A ground-state bootstrap for the Kitaev chain in a field

Each cell n ∈ ℤ has two spins ½, with Pauli matrices (Xₙ, Yₙ, Zₙ) and (X′ₙ, Y′ₙ, Z′ₙ), and

H = Σₙ [−XₙX′ₙ − 0.25 Y′ₙYₙ₊₁ − 0.5 (Zₙ + Z′ₙ)].

Without a trial state, bound ⟨XₙX′ₙ⟩ and the energy per cell, e, in every translation-invariant ground state.

Bounds are rounded outwards (lower ones down, upper ones up). Widths and percentages come from the printed bounds.

A ground state is stationary and no local operator A can lower its energy, so ⟨[H, A]⟩ = 0 and ⟨A†[H, A]⟩ ≥ 0. For example,

[H, Xₙ] = 2i(−0.5Yₙ + 0.25Y′ₙ₋₁Zₙ),
[H, Zₙ] = 2i(−0.25Y′ₙ₋₁Xₙ + YₙX′ₙ),
[H, X′ₙ] = 2i(−0.5Y′ₙ + 0.25Z′ₙYₙ₊₁),
[H, Z′ₙ] = 2i(XₙY′ₙ − 0.25X′ₙYₙ₊₁).

A semidefinite program over locally translation-invariant density matrices on four spins (ordered 1, 1′, 2, …) gives only ⟨XₙX′ₙ⟩ ≥ −1. Each line adds one equation, or the real part of one inequality, rescaled and with its strings translated to the origin. It was picked for its gain and brevity, from up to 12 violated ones tried at that step. Its value at the previous optimum and the program's new bound follow. Any last steps that gained almost nothing are left out.
- A = 2Z₁ − iY₁X′₁: ⟨2Z₁ + 2Z′₁ + 20X₁X′₁ + 5Y′₁Y₂⟩ ≥ 16 (was −20.00), and now ⟨XₙX′ₙ⟩ ≥ 0.528.
- A = Y′₁X₂: ⟨Z₁ + 2X′₁X₂ − 2Y′₁Y₂ − 4X₁Z′₁X₂⟩ = 0 (was −2.78), and now ⟨XₙX′ₙ⟩ ≥ 0.561.
- A = 2Z₁ − X₁X′₁ − 2iY₁X′₁: ⟨9Z₁ + 5Z′₁ + 18X₁X′₁ − 2Y₁Y′₁ − 4Z₁Z′₁ + 5Y′₁Y₂ + Y₁Z′₁Y₂ − 2Z₁Y′₁Y₂⟩ ≥ 20 (was 18.92), and now ⟨XₙX′ₙ⟩ ≥ 0.631.
- A = Z₁ + 2Z′₁ − 2iX₁Y′₁: ⟨8Z₁ + 8Z′₁ + 36X₁X′₁ − 16Y₁Y′₁ − 16Z₁Z′₁ + 9Y′₁Y₂ + 4Y′₁Y′₂⟩ ≥ 32 (was 31.00), and now ⟨XₙX′ₙ⟩ ≥ 0.642.

Starting afresh from ⟨XₙX′ₙ⟩ ≤ 1:
- A = 2X₁ + iY₁ + iZ₁Y′₁: ⟨10Z₁ − 2Z′₁ + 2X₁X′₁ − 2Y₁Y′₁ + 5Y′₁Y₂ + 4Y′₁Y′₂ − Y′₁Z₂Y′₂⟩ ≥ 8 (was 2.00), and now ⟨XₙX′ₙ⟩ ≤ 0.859.
- A = X₁Y′₁: ⟨4Z′₁ − 2X₁X′₁ + 2Y₁Y′₁ − Y′₁Z₂Y′₂⟩ = 0 (was −2.20), and now ⟨XₙX′ₙ⟩ ≤ 0.739.
- A = X₁ + iY₁ + iZ₁Y′₁: ⟨4Z₁ − 2Z′₁ + 2X₁X′₁ − 2Y₁Y′₁ + 2Y′₁Y₂ + 2Y′₁Y′₂ − Y′₁Z₂Y′₂⟩ ≥ 4 (was 3.39), and now ⟨XₙX′ₙ⟩ ≤ 0.733.

Starting afresh from e ≤ 1.437:
- A = Z₁ − iX₁Y′₁ − iY₁X′₁: ⟨8Z₁ + 8Z′₁ + 12X₁X′₁ − 8Y₁Y′₁ − 8Z₁Z′₁ + 3Y′₁Y₂ + 2Y′₁Y′₂⟩ ≥ 8 (was −33.59), and now e ≤ 0.379.
- A = 2Y′₁ + 2iX₁Z′₁ − iZ₁X′₁: ⟨5Z′₁ + 18X₁X′₁ + 8Y₁Y′₁ + 8Z₁Z′₁ + 5Y′₁Y₂ − 2Y₁Y₂ − 2Y′₁Y′₂⟩ ≥ 16 (was −24.23), and now e ≤ −0.665.
- A = 2X₁ + iY₁: ⟨5Z₁ + 2X₁X′₁ + 2Y′₁Y₂⟩ ≥ 4 (was −0.31), and now e ≤ −0.949.

The state may be averaged over complex conjugation and over the Pauli strings that commute with H, which settles many equations. With the remaining ones that fit the window (for single strings A within it), and the inequalities of all A on k adjacent spins, the bounds are as follows. Widths are those of e, relative to the estimate |e| ≈ 1.43079 from the trial state below.

spins | k | equations | ⟨XₙX′ₙ⟩ | e | width / |e| | time
3 | 1 | 4 | 0.339 to 0.819 | −1.444 to −1.016 | 30% | 0.08 s
4 | 2 | 12 | 0.680 to 0.703 | −1.437 to −1.414 | 1.6% | 0.1 s
5 | 3 | 64 | 0.69303 to 0.69379 | −1.43113 to −1.43027 | 0.060% | 1 s
6 | 3 | 240 | 0.69304 to 0.69379 | −1.43113 to −1.43027 | 0.060% | 14 s

A matrix-product state of bond dimension 16 has ⟨XₙX′ₙ⟩ = 0.6934 and proves e ≤ −1.43079. On five spins:

conditions | ⟨XₙX′ₙ⟩
equations only | −0.988 to 0.988
equations, k = 1 | 0.375 to 0.811
equations, k = 2 | 0.685 to 0.699
equations, k = 3 | 0.69303 to 0.69379
e ≤ −1.43079 only | 0.677 to 0.710
equations, k = 3, e ≤ −1.43079 | 0.69328 to 0.69379

The interval from commutators, of width 0.00076, is 43 times narrower than the one from the trial energy, of width 0.033. On five spins positivity alone gives e ≥ −1.43113, and commutators add nothing to these digits. Without a trial state, the best bounds are 0.69304 ≤ ⟨XₙX′ₙ⟩ ≤ 0.69379 and −1.43113 ≤ e ≤ −1.43027. They come from the first table's row for six spins. The programs' certificates are not printed.